H at the tip of a cone, m = 2: a lower bound from the local energy, built term by term

An electron moves at distance r from a nucleus of charge 1 fixed at the origin. A hard wall confines it to z ≥ 0.8r. E is the lowest level with angular momentum 2 about the z axis. In atomic units
  H = −∇²/2 + V, with V = −1/r.
A large variational calculation gives E ≈ −0.00682151 (computed), and the continuum for this symmetry starts at 0. The task is to prove a lower bound without a basis set.

The configurations are |z| ≤ r with z ≥ 0.8r. The lowest state is unique and has no nodes beyond those that its symmetry forces, so it is χ times a function of r and z, where χ = (x + iy)². As ∇²χ = 0, ∇²(χf) = χΔf, where Δf = ∇²f + 2∇χ·∇f/χ. Then
  |∇r|² = 1, |∇z|² = 1, ∇r·∇z = z/r, Δr = 6/r, Δz = 0.

The local energy of φ = χ exp(−S) is
  W = Hφ/φ = V + ΔS/2 − |∇S|²/2.
For any state ψ of this form, integration by parts gives ⟨ψ|H − W|ψ⟩ = ∫|∇ψ − ψ∇φ/φ|²/2 ≥ 0, so E ≥ inf W (Barta's inequality). Here S must be finite inside the region. It may have cusps, but no kink across a surface, which would add a delta function to W. W is concave in the coefficients of S, so optimizing them is a convex problem with one constraint for each configuration, and only a few constraints are active. Adding a multiple of f to S changes W at the rate Δf/2 − ∇S·∇f. It can raise the best bound by at most its coefficient times the sum of these rates, weighted by the active constraints' Lagrange multipliers. Limits are for ε → 0⁺. Where W diverges, the constraint is that its leading coefficient is not negative, and the rates are those of that coefficient. The rates use the printed coefficients. Multipliers and optimized values are only computed. The multipliers add up to 1, apart from those where W diverges, and negligible ones are left out. “Proved” means that W ≥ the bound, with its denominators cleared, was verified rigorously for all configurations by Bernstein subdivision. Proved bounds are rounded down, and the gaps and their percentages come from the bounds and E as printed.

Start with S = αr + β ln(r) + γ ln(z − 0.8r), for which
  W = 5β/(2r²) + (3α − 1)/r − 12γ/(5r(z − 0.8r)) − (25γ² + 41γ)/(50(z − 0.8r)²) + 4γz/(5r(z − 0.8r)²) − (β/r + α − 0.8γ/(z − 0.8r))²/2 − γz(β/r + α − 0.8γ/(z − 0.8r))/(r(z − 0.8r)).
With γ = −1, β = −2.5 and α = 0.153, E ≥ −0.0118 is proved, which leaves a gap of 0.0050 to the computed E.
At the optimum, the active constraints are:
  (1) r = 41, z = 41 (along +z): multiplier 0.66
  (2) r = 72, z = 72 (along +z): multiplier 0.23
  (3) r = 26, z = 26 (along +z): multiplier 0.11
  (4) r = 200, z = 160 + ε (at the wall, at 37° to +z): ε²W → −9γ²/50 − 9γ/50, multiplier 0.05
Constraint (1) lies on z = r, where
  W = 5(β − 5γ)/(2r²) + (3α − 1)/r − (β/r + γ/r + α)²/2.

Each new term comes from a scan of simple ones, with constants sized from the variational wave function. Every candidate in turn is added, with all the coefficients roughly optimized, and one is picked by how much of the gap it closes, with a penalty for a long Δf. The other candidates shown are sampled afterwards, favouring those that gain, but leaving out any that beat it or nearly tie. Pairs of the candidates shown are tried too, though some may be skipped. A pair is kept only if it looks clearly better than those tried that include the term picked and have no tiny coefficient. The search also tries dropping a term that it added earlier, or changing any constant in it. These tries are reported only when they are adopted.

Round 1. About 45 candidates are tried for a term δf, including these:
  f = 1/(20 + r − z), Δf = −6/(r(20 + r − z)²) + 4/(20 + r − z)³ − 4z/(r(20 + r − z)³).
  f = z²/(2000 + r²), Δf = 2/(2000 + r²) − 22z²/(2000 + r²)² + 8r²z²/(2000 + r²)³.
  f = z/(100 + r)², Δf = 6z/(100 + r)⁴ − 16z/(r(100 + r)³).
  f = z²/(30 + r)², Δf = 2/(30 + r)² − 20z²/(r(30 + r)³) + 6z²/(30 + r)⁴.
  f = 1/(50 + r + z), Δf = −6/(r(50 + r + z)²) + 4/(50 + r + z)³ + 4z/(r(50 + r + z)³).
  f = ln(r + z), Δf = 4/(r(r + z)).
With all the coefficients optimized again:
  f | rates at (1), (2), (3), (4) | weighted sum | best δ | bound
  1/(20 + r − z) | −0.00018, −0.00010, −0.00029, 0 | −0.00017 | −47 | −0.0077
  z²/(2000 + r²) | −0.0017, −0.0013, −0.00084, 0 | −0.0015 | −4.1 | −0.0074
  z/(100 + r)² | −0.0000040, −0.0000019, −0.0000044, 0 | −0.0000036 | −2200 | −0.0071
  z²/(30 + r)² | −0.0012, −0.00086, −0.0011, 0 | −0.0011 | −5.9 | −0.0073
  1/(50 + r + z) | 0.0000053, 0.0000050, −0.0000038, 0 | 0.0000042 | 2300 | −0.0072
  ln(r + z) | −0.0011, −0.0013, 0.00077, 0 | −0.00094 | −10 | −0.0069
Keep ln(r + z), so that S = αr + β ln(r) + γ ln(z − 0.8r) + δ ln(r + z).
With δ = −10.2, γ = −1, β = 5.71 and α = 0.1177, E ≥ −0.006932 is proved, which leaves a gap of 0.00011.
At the optimum, the active constraints are:
  (1) r = 78, z = 70 (at 26° to +z): multiplier 0.84
  (2) r = 52, z = 47 (at 25° to +z): multiplier 0.16
  (3) r = 200, z = 160 + ε (at the wall, at 37° to +z): ε²W → −9γ²/50 − 9γ/50, multiplier 0.0092
  (4) r = ε, z = 0.9ε (at the origin, at 26° to +z): ε²W → −β²/2 − βγ − βδ − 10γ² − 2γδ − 10δ²/19 + 5β/2 − 34γ + 20δ/19, multiplier 0.0000061

Round 2. About 40 candidates are tried for a term ηf, including these:
  f = 1/(50 + r + z).
  f = z², Δf = 2. It makes ε²W → −2η² at r = 1/ε, z = 1/ε, so η = 0.
  f = z²/(200 + r)², Δf = 2/(200 + r)² − 20z²/(r(200 + r)³) + 6z²/(200 + r)⁴.
  f = z/(100 + r), Δf = 2z/(100 + r)³ − 8z/(r(100 + r)²).
  f = z²/(20000 + r²), Δf = 2/(20000 + r²) − 22z²/(20000 + r²)² + 8r²z²/(20000 + r²)³.
  f = 1/(20 + r − z).
With all the coefficients optimized again:
  f | rates at (1), (2), (3), (4) | weighted sum | best η | bound
  1/(50 + r + z) | 0.00000080, −0.0000028, 0, 0 | 0.00000022 | no gain (meaning under about 1% of what is left to gain)
  z²/(200 + r)² | 0.0000015, 0.000056, 0, 0 | 0.000010 | 1.6 | −0.006928
  z/(100 + r) | −0.000016, 0.00016, 0, 0 | 0.000012 | no gain
  z²/(20000 + r²) | 0.00000051, 0.00018, 0, 0 | 0.000029 | 0.35 | −0.006930
  1/(20 + r − z) | 0.000016, 0.0000063, 0, 0 | 0.000014 | 2.5 | −0.006917
Keep 1/(20 + r − z), so that S = αr + β ln(r) + γ ln(z − 0.8r) + δ ln(r + z) + η/(20 + r − z).
With η = 2, δ = −10.6, γ = −1, β = 6.2 and α = 0.1167, E ≥ −0.006919 is proved, which leaves a gap of 0.000097.
At the optimum, the active constraints are:
  (1) r = 64, z = 58 (at 25° to +z): multiplier 0.8
  (2) r = 145, z = 145 (along +z): multiplier 0.2
  (3) r = 200, z = 160 + ε (at the wall, at 37° to +z): ε²W → −9γ²/50 − 9γ/50, multiplier 0.0088

Round 3. About 35 candidates are tried for a term ζf, including these:
  f = z/(200 + r)², Δf = 6z/(200 + r)⁴ − 16z/(r(200 + r)³).
  f = z³/(30 + r)², Δf = 6z/(30 + r)² − 24z³/(r(30 + r)³) + 6z³/(30 + r)⁴.
  f = rz, Δf = 8z/r. It makes ε²W → −2ζ² at r = 1/ε, z = 1/ε, so ζ = 0.
  f = z³/r², Δf = 6z/r² − 18z³/r⁴.
  f = z³/(100 + r)³, Δf = 6z/(100 + r)³ − 36z³/(r(100 + r)⁴) + 12z³/(100 + r)⁵.
  f = ln(1000 + r² − z²), Δf = 12/(1000 + r² − z²) − 4r²/(1000 + r² − z²)² + 4z²/(1000 + r² − z²)².
With all the coefficients optimized again:
  f | rates at (1), (2), (3) | weighted sum | best ζ | bound
  z/(200 + r)² | 0.000000019, −0.00000027, 0 | −0.000000039 | no gain
  z³/(30 + r)² | 0.012, −0.096, 0 | −0.0096 | −0.00033 | −0.006916
  z³/r² | 0.016, −0.12, 0 | −0.011 | no gain
  z³/(100 + r)³ | 0.000027, −0.00019, 0 | −0.000016 | −0.67 | −0.006911
  ln(1000 + r² − z²) | −0.00021, 0.006, 0 | 0.0010 | 0.13 | −0.006878
Keep ln(1000 + r² − z²), so that S = αr + β ln(r) + γ ln(z − 0.8r) + δ ln(r + z) + η/(20 + r − z) + ζ ln(1000 + r² − z²).
With ζ = 0.13, η = 13, δ = −11.5, γ = −0.9999, β = 7.18 and α = 0.1146, E ≥ −0.006879 is proved, which leaves a gap of 0.000057.
At the optimum, the active constraints are:
  (1) r = 73, z = 66 (at 25° to +z): multiplier 0.93
  (2) r = 66, z = 66 (along +z): multiplier 0.07
  (3) r = 200, z = 160 + ε (at the wall, at 37° to +z): ε²W → −9γ²/50 − 9γ/50, multiplier 0.0064
  (4) r = ε, z = 0.846ε (at the origin, at 32° to +z): ε²W → −β²/2 − βγ − βδ − 35800γ²/529 − 100γδ/23 − 500δ²/923 + 5β/2 − 63400γ/529 + 1000δ/923, multiplier 0.000012

Round 4. About 30 candidates are tried for a term κf, including these:
  f = ln(2000 + z²), Δf = 2/(2000 + z²) − 4z²/(2000 + z²)².
  f = 1/(500 + r + z), Δf = −6/(r(500 + r + z)²) + 4/(500 + r + z)³ + 4z/(r(500 + r + z)³).
  f = z/(200 + r)².
  f = 1/(2 + r − z), Δf = −6/(r(2 + r − z)²) + 4/(2 + r − z)³ − 4z/(r(2 + r − z)³).
  f = z³/(200 + r)², Δf = 6z/(200 + r)² − 24z³/(r(200 + r)³) + 6z³/(200 + r)⁴.
  f = z²/(30 + r)².
One more from the sample is left out, because its weighted sum of rates is unreliable.
With all the coefficients optimized again:
  f | rates at (1), (2), (3), (4) | weighted sum | best κ | bound
  ln(2000 + z²) | −0.000065, −0.00076, 0, 0 | −0.00011 | −0.089 | −0.006868
  1/(500 + r + z) | 0.000000017, 0.000000072, 0, 0 | 0.000000021 | 480 | −0.006868
  z/(200 + r)² | −0.000000053, −0.00000063, 0, 0 | −0.000000093 | −150 | −0.006865
  1/(2 + r − z) | 0.00027, −0.011, 0, 0 | −0.00052 | no gain
  z³/(200 + r)² | 0.0016, −0.0050, 0, 0 | 0.0011 | 0.0037 | −0.006875
  z²/(30 + r)² | −0.0000065, −0.00064, 0, 0 | −0.000051 | −0.21 | −0.006867
Keep z/(200 + r)², so that S = αr + β ln(r) + γ ln(z − 0.8r) + δ ln(r + z) + η/(20 + r − z) + ζ ln(1000 + r² − z²) + κz/(200 + r)².
With κ = −150, ζ = 0.14, η = 14.3, δ = −11.46, γ = −0.9999, β = 7.13 and α = 0.1155, E ≥ −0.006867 is proved, which leaves a gap of 0.000045.
At the optimum, the active constraints are:
  (1) r = 84, z = 75 (at 27° to +z): multiplier 0.6997
  (2) r = 64, z = 64 (along +z): multiplier 0.16
  (3) r = 47, z = 42 (at 27° to +z): multiplier 0.14
  (4) r = 1000, z = 800.2 (at 37° to +z): multiplier 0.0003
  (5) r = ε, z = 0.85ε (at the origin, at 32° to +z): ε²W → −β²/2 − βγ − βδ − 56γ² − 4γδ − 20δ²/37 + 5β/2 − 104γ + 40δ/37, multiplier 0.00000078

Round 5. About 19 candidates are tried for a term νf, including these:
  f = z²/(30 + r), Δf = 2/(30 + r) − 10z²/(r(30 + r)²) + 2z²/(30 + r)³.
  f = ln(300 + r² − z²), Δf = 12/(300 + r² − z²) − 4r²/(300 + r² − z²)² + 4z²/(300 + r² − z²)².
  f = z³/(100 + r)³.
  f = z²/(100 + r)², Δf = 2/(100 + r)² − 20z²/(r(100 + r)³) + 6z²/(100 + r)⁴.
The rates are left out, because not all their weighted sums are reliable.
With all the coefficients optimized again:
  f | best ν | bound
  z²/(30 + r) | 0.0020 | −0.006862
  ln(300 + r² − z²) | 0.020 | −0.006854
  z³/(100 + r)³ | 1.0 | −0.006861
  z²/(100 + r)² | 1.4 | −0.006860
Keep ln(300 + r² − z²), so that S = αr + β ln(r) + γ ln(z − 0.8r) + δ ln(r + z) + η/(20 + r − z) + ζ ln(1000 + r² − z²) + κz/(200 + r)² + ν ln(300 + r² − z²).
With ν = 0.02, κ = −300, ζ = 0.18, η = 20.4, δ = −11.73, γ = −0.999, β = 7.52 and α = 0.1142, E ≥ −0.006856 is proved, which leaves a gap of 0.000034.
At the optimum, the active constraints are:
  (1) r = 64, z = 57 (at 27° to +z): multiplier 0.544
  (2) r = 70, z = 67.5 (at 15° to +z): multiplier 0.29
  (3) r = 144, z = 122 (at 32° to +z): multiplier 0.16
  (4) r = 300, z = 241 (at 37° to +z): multiplier 0.006
  (5) r = ε, z = 0.835ε (at the origin, at 33° to +z): ε²W → −β²/2 − βγ − βδ − 6080γ²/49 − 40γδ/7 − 200δ²/367 + 5β/2 − 9440γ/49 + 400δ/367, multiplier 0.0000015

Round 6. About 15 candidates are tried for a term τf, including these:
  f = z³/(100 + r)³.
  f = z²/(30 + r).
  f = z³/(30 + r)².
  f = ln(20000 + z²), Δf = 2/(20000 + z²) − 4z²/(20000 + z²)².
With all the coefficients optimized again:
  f | rates at (1), (2), (3), (4), (5) | weighted sum | best τ | bound
  z³/(100 + r)³ | 0.000057, −0.000070, 0.000054, 0.00092, 0 | 0.000025 | 0.77 | −0.0068477
  z²/(30 + r) | 0.029, −0.035, 0.012, 0.46, 0 | 0.010 | 0.0017 | −0.0068484
  z³/(30 + r)² | 0.027, −0.035, 0.024, 0.52, 0 | 0.011 | 0.0014 | −0.0068483
  ln(20000 + z²) | 0.00016, −0.00012, −0.000086, 0.0017, 0 | 0.000049 | 0.31 | −0.0068487
Keep z³/(100 + r)³, so that S = αr + β ln(r) + γ ln(z − 0.8r) + δ ln(r + z) + η/(20 + r − z) + ζ ln(1000 + r² − z²) + κz/(200 + r)² + ν ln(300 + r² − z²) + τz³/(100 + r)³.
With τ = 0.8, ν = 0.04, κ = −500, ζ = 0.273, η = 27.6, δ = −11.9, γ = −1, β = 7.83 and α = 0.1114, E ≥ −0.006849 is proved, which leaves a gap of 0.000027.

In all, S = 0.1114r + 7.83 ln(r) − ln(z − 0.8r) − 11.9 ln(r + z) + 27.6/(20 + r − z) + 0.273 ln(1000 + r² − z²) − 500z/(200 + r)² + 0.04 ln(300 + r² − z²) + 0.8z³/(100 + r)³
gives E ≥ −0.006849. The gap is 0.55% of the first one, and 0.40% of the binding energy. Optimized, all the terms give −0.006848, and leaving out one that was added earlier would give:
  without ln(r + z): −0.007002
  without 1/(20 + r − z): −0.006926
  without ln(1000 + r² − z²): −0.006892
  without z/(200 + r)²: −0.006877
  without ln(300 + r² − z²): −0.006861